A particle in a convex quadrilateral

The vertices are A(0, 0), B(3, 0), C(7, 1) and D(0, 3). Bound the lowest eigenvalue λ of the continuum −∇² with hard walls.

Bounds are rounded outwards (lower ones down, upper ones up), and mean energies are rounded up. Gaps and errors come from the printed bounds.

Each side has a linear function d that vanishes on it, and a point's distance from it is d/|∇d|.

side | function | length | value at (3/2, 1) | length/distance
AB | d₁ = y | 3 | 1 | 3
BC | d₂ = 4y + 3 − x | √17 | 11/2 | 34/11
CD | d₃ = 21 − 2x − 7y | √53 | 11 | 53/11
DA | d₄ = x | 3 | 3/2 | 2

The area is S = 12, the perimeter P = 17.403, and the last column adds up to Q = 12.909. As 7d₁ + d₃ + 2d₄ = 21, the inradius is R ≤ 21/(7 + √53 + 2) ≤ 1.290. With j = 2.4048255… the first zero of J₀, the classical inequalities for convex regions give:

name | inequality | bound
Hersch | λ ≥ (π/2R)² | 1.482
Makai | λ ≥ (πP/4S)² | 1.297
Faber–Krahn | λ ≥ πj²/S | 1.514
Pólya–Szegő | λ ≤ j²Q/2S | 3.111
Pólya | λ ≤ (πP/2S)² | 5.190

Next, |∇ψ|² = (1/13)(2∂xψ + 3∂yψ)² + (1/13)(3∂xψ − 2∂yψ)². The longest chords in these directions are (21/25)×(2, 3) (between A and (42/25, 63/25)) and (15/11)×(3, −2) (between D and (45/11, 3/11)). On a chord t×v, the squared derivative along v costs at least π²/t², so λ ≥ π²(625/5733 + 121/2925) ≥ 1.484.

Barta's bound is the infimum of −∇²φ/φ for a positive φ. With φ = d₁ d₃ d₄^0.8 that ratio is

0.16/d₄² + 14/(d₁d₃) + 3.2/(d₃d₄).

Exact Bernstein coefficients on 15 triangles show it to be at least 1.5. At (1.4, 1.2), where d = (1.2, 6.4, 9.8, 1.4), it is 1.505. This bound is below Faber–Krahn's.

Crouzeix–Raviart elements prove λ₂ ≥ 3.85, so Temple's bound is mean − variance/(3.85 − mean). The trial states are d₁d₂d₃d₄ times a polynomial. The mean energy and variance below belong to the polynomial that is best for Temple, and Rayleigh's upper bound has its own.

degree | terms | mean | variance | Temple | Rayleigh | gap/Rayleigh | time
0 | 1 | 3.191 | 12.2 | no bound | 3.191 | – | 6 ms
1 | 3 | 2.486 | 2.4535 | 0.687 | 2.443 | 72% | 6 ms
2 | 6 | 2.422 | 2.1077 | 0.946 | 2.360 | 60% | 7 ms
4 | 15 | 2.596 | 0.957 | 1.832 | 2.303 | 20% | 10 ms
6 | 28 | 2.6661 | 0.6845 | 2.087 | 2.293 | 9.0% | 20 ms
8 | 45 | 2.683 | 0.584 | 2.182 | 2.2889 | 4.7% | 30 ms

Lehmann–Goerisch with 531 quintic finite-element functions gives 2.285688 ≤ λ ≤ 2.285689. Measured from the latter, Temple's error at degree 8 is about 32 times Rayleigh's. At B, with 166.0°, ψ grows as r^1.08, but these polynomials as r².